A particle in a convex pentagon

The vertices are A(0, 0), B(4, 1), C(4, 2), D(1, 2) and E(0, 1). Bound the lowest eigenvalue λ of the continuum −∇² with hard walls.

Bounds are rounded outwards (lower ones down, upper ones up), and mean energies are rounded up. Gaps and errors come from the printed bounds.

Each side has a linear function d that vanishes on it, and a point's distance from it is d/|∇d|.

side | function | length | value at (1, 1) | length/distance
AB | d₁ = 4y − x | √17 | 3 | 17/3
BC | d₂ = 4 − x | 1 | 3 | 1/3
CD | d₃ = 2 − y | 3 | 1 | 3
DE | d₄ = x + 1 − y | √2 | 1 | 2
EA | d₅ = x | 1 | 1 | 1

The area is S = 5.5, the perimeter P = 10.537, and the last column adds up to Q = 12.000. As d₁ + 3d₃ + d₄ = 7, the inradius is R ≤ 7/(√17 + 3 + √2) ≤ 0.8200. With j = 2.4048255… the first zero of J₀, the classical inequalities for convex regions give:

name | inequality | bound
Hersch | λ ≥ (π/2R)² | 3.669
Makai | λ ≥ (πP/4S)² | 2.264
Faber–Krahn | λ ≥ πj²/S | 3.303
Pólya–Szegő | λ ≤ j²Q/2S | 6.309
Pólya | λ ≤ (πP/2S)² | 9.057

Next, |∇ψ|² = (1/10)(∂xψ − 3∂yψ)² + (1/10)(3∂xψ + ∂yψ)². The longest chords in these directions are (7/13)×(1, −3) (between D and (20/13, 5/13)) and (4/3)×(3, 1) (between C and (0, 2/3)). On a chord t×v, the squared derivative along v costs at least π²/t², so λ ≥ π²(169/490 + 9/160) ≥ 3.959.

Barta's bound is the infimum of −∇²φ/φ for a positive φ. With φ = d₁^0.9 d₂^0.6 d₃^0.9 d₄^0.1 d₅^0.9 that ratio is

1.53/d₁² + 0.24/d₂² + 0.09/d₃² + 0.18/d₄² + 0.09/d₅² − 1.08/(d₁d₂) + 6.48/(d₁d₃) + 0.9/(d₁d₄) + 1.62/(d₁d₅) + 0.12/(d₂d₄) + 1.08/(d₂d₅) − 0.18/(d₃d₄) − 0.18/(d₄d₅).

Exact Bernstein coefficients on 12 triangles show it to be at least 3.27. At (1.1, 1.2), where d = (3.7, 2.9, 0.8, 0.9, 1.1), it is 3.287. This bound is below Hersch's.

Crouzeix–Raviart elements prove λ₂ ≥ 7.93, so Temple's bound is mean − variance/(7.93 − mean). The trial states are d₁d₂d₃d₄d₅ times a polynomial. The mean energy and variance below belong to the polynomial that is best for Temple, and Rayleigh's upper bound has its own.

degree | terms | mean | variance | Temple | Rayleigh | gap/Rayleigh | time
0 | 1 | 6.168 | 18.9 | no bound | 6.168 | – | 7 ms
1 | 3 | 5.795 | 4.507 | 3.683 | 5.515 | 33% | 8 ms
2 | 6 | 5.568 | 3.071 | 4.267 | 5.324 | 20% | 10 ms
4 | 15 | 6.192 | 2.109 | 4.978 | 5.266 | 5.5% | 20 ms
6 | 28 | 6.264 | 1.96 | 5.087 | 5.257 | 3.2% | 30 ms
8 | 45 | 6.224 | 1.884 | 5.119 | 5.2534 | 2.6% | 50 ms

Lehmann–Goerisch with 501 quintic finite-element functions gives 5.251470 ≤ λ ≤ 5.251485. Measured from the latter, Temple's error at degree 8 is about 69 times Rayleigh's. At E, with 135.0°, ψ grows as r^1.33, but these polynomials as r².